Jaynes–Cummings–Hubbard model on the honeycomb lattice with second neighbours at filling 1

Each site of the infinite honeycomb lattice with second neighbours (short bonds to first and long bonds to second neighbours) holds any number of photons a, and one two-level atom with lowering operator σ, so that n = a†a + σ†σ counts excitations. A site has 3 short bonds and 6 long bonds.
H = −Σ_short K_ij − ½ Σ_long K_ij + Σ u_i, with K_ij = a_i†a_j + h.c. and u = −20(a†σ + σ†a).
Bound e, the lowest energy per site at mean density ⟨n⟩ = 1.

Bounds and percentage ranges are rounded outwards (lower ends down, upper ends up). Gaps and other percentages come from the printed numbers.

Anderson's bound writes H as a sum of overlapping cluster Hamiltonians h, each at least its lowest level. A chemical potential handles the density: replacing u by v = u + 16n shifts e by 16. Each h conserves N = Σ n, so small N can be diagonalized (levels at or near the minimum are rounded down, to certified floors). For the tail of large N, h is bounded by a sum of one-site floors, since ±K_ij ≤ n_i + n_j, and a tangent to the lower polariton, −20√n, gives u ≥ −15 − (20/3)n.
A short bond has h = −K₁₂ + (1/6)(v₁ + v₂). On |σ, σ⟩, |a, σ⟩, |a, a⟩, |aσ, 0⟩, |a², 0⟩ (symmetrized) it is [16/3, −(10/3)√2, 0, 0, 0; −(10/3)√2, 16/3, −(10/3)√2, −1, 0; 0, −(10/3)√2, 16/3, 0, −2; 0, −1, 0, 16/3, −(10/3)√2; 0, 0, −2, −(10/3)√2, 16/3]. For N = 0…5 the lowest levels are 0, −1.204, −1.9422, −1.861, −1.503, −0.979. For whole n the floor is (5/9)n − 2.5 ≥ 0.53n − 2.5 on each end, so h ≥ 0.53N − 5, which is at least −1.82 from N = 6 on.
A long bond has 1/2 times the h of a short bond.
So e ≥ −16 + 3/2 × (−1.9422) + 3 × (−0.9711) ≥ −21.827.

Trial states bound e from above. The best Gutzwiller product of one-site states that was found has probabilities P(0), P(1), … ≈ 0.168, 0.678, 0.141, 0.012, 0.001, <0.001, … with |⟨a⟩| = 0.70 and |⟨σ⟩| = 0.41. From its unrounded amplitudes, on-site energy −17.9396 and hopping −2.9345 give e ≤ −20.874. Products of clusters of 2 sites, holding 1/3 of the short bonds, give −20.883. Those of 3 sites, holding 4/9 of the short bonds and 1/9 of the long bonds, give −20.889.

In the table, a cluster's bonds first have equal weights within a class, each with its share of its ends. Then each u, n and bond gets its own weight. The chemical potential is optimized for every entry. Sectors up to the listed N are certified one by one, on symmetric states, which hold the lowest level by Perron–Frobenius. A 4-clique is four mutually bonded sites. Gaps from the reweighted bounds to −20.889 are relative to T = 2.92, the size of the hopping energy in the cluster product.
clusters | sites | N ≤ | states in the largest sector | e ≥ (equal) | e ≥ (reweighted) | gap | seconds
bonds | 2, 2 | 18 | 37 | −21.827 | −21.827 | 32% | 0.1
pairs of adjacent bonds of one class | 3, 3 | 10 | 211 | −21.524 | −21.499 | 21% | 0.5
triangles | 3, 3, 3 | 10 | 211 | −21.497 | −21.491 | 21% | 0.5
4-cliques | 4 | 12 | 929 | −21.326 | −21.326 | 15% | 0.4

For the 4-cliques, leaving the weights of n or of u unoptimized gives −21.326 or −21.326. With all weights free, also making equivalent sites agree on every P(n) up to n = 4 adds nothing visible. At the reweighted optimum (−21.326) the 4-site cluster has N = 4, and P(n) ≈ 0.126, 0.752, 0.117, 0.005, <0.001, … on a site of degree 3, against 0.166, 0.682, 0.140, 0.012, <0.001, … in the cluster product. Thus −21.326 ≤ e ≤ −20.889, and the Gutzwiller bound is too high by 0.51% to 16% of T.

With the hopping scaled by s, using reweighted 4-cliques:
s | e ≥ | Gutzwiller e ≤
1/4 | −20.056 | −20.000
1/2 | −20.267 | −20.000
3/4 | −20.691 | −20.247
5/4 | −22.116 | −21.678
3/2 | −23.007 | −22.585
2 | −24.976 | −24.585
As e is concave in s, the true hopping energy at s = 1 is at least (−24.976 + 20.889)/1 = −4.087 and at most (−20.889 + 20.267)/0.5 = −1.244.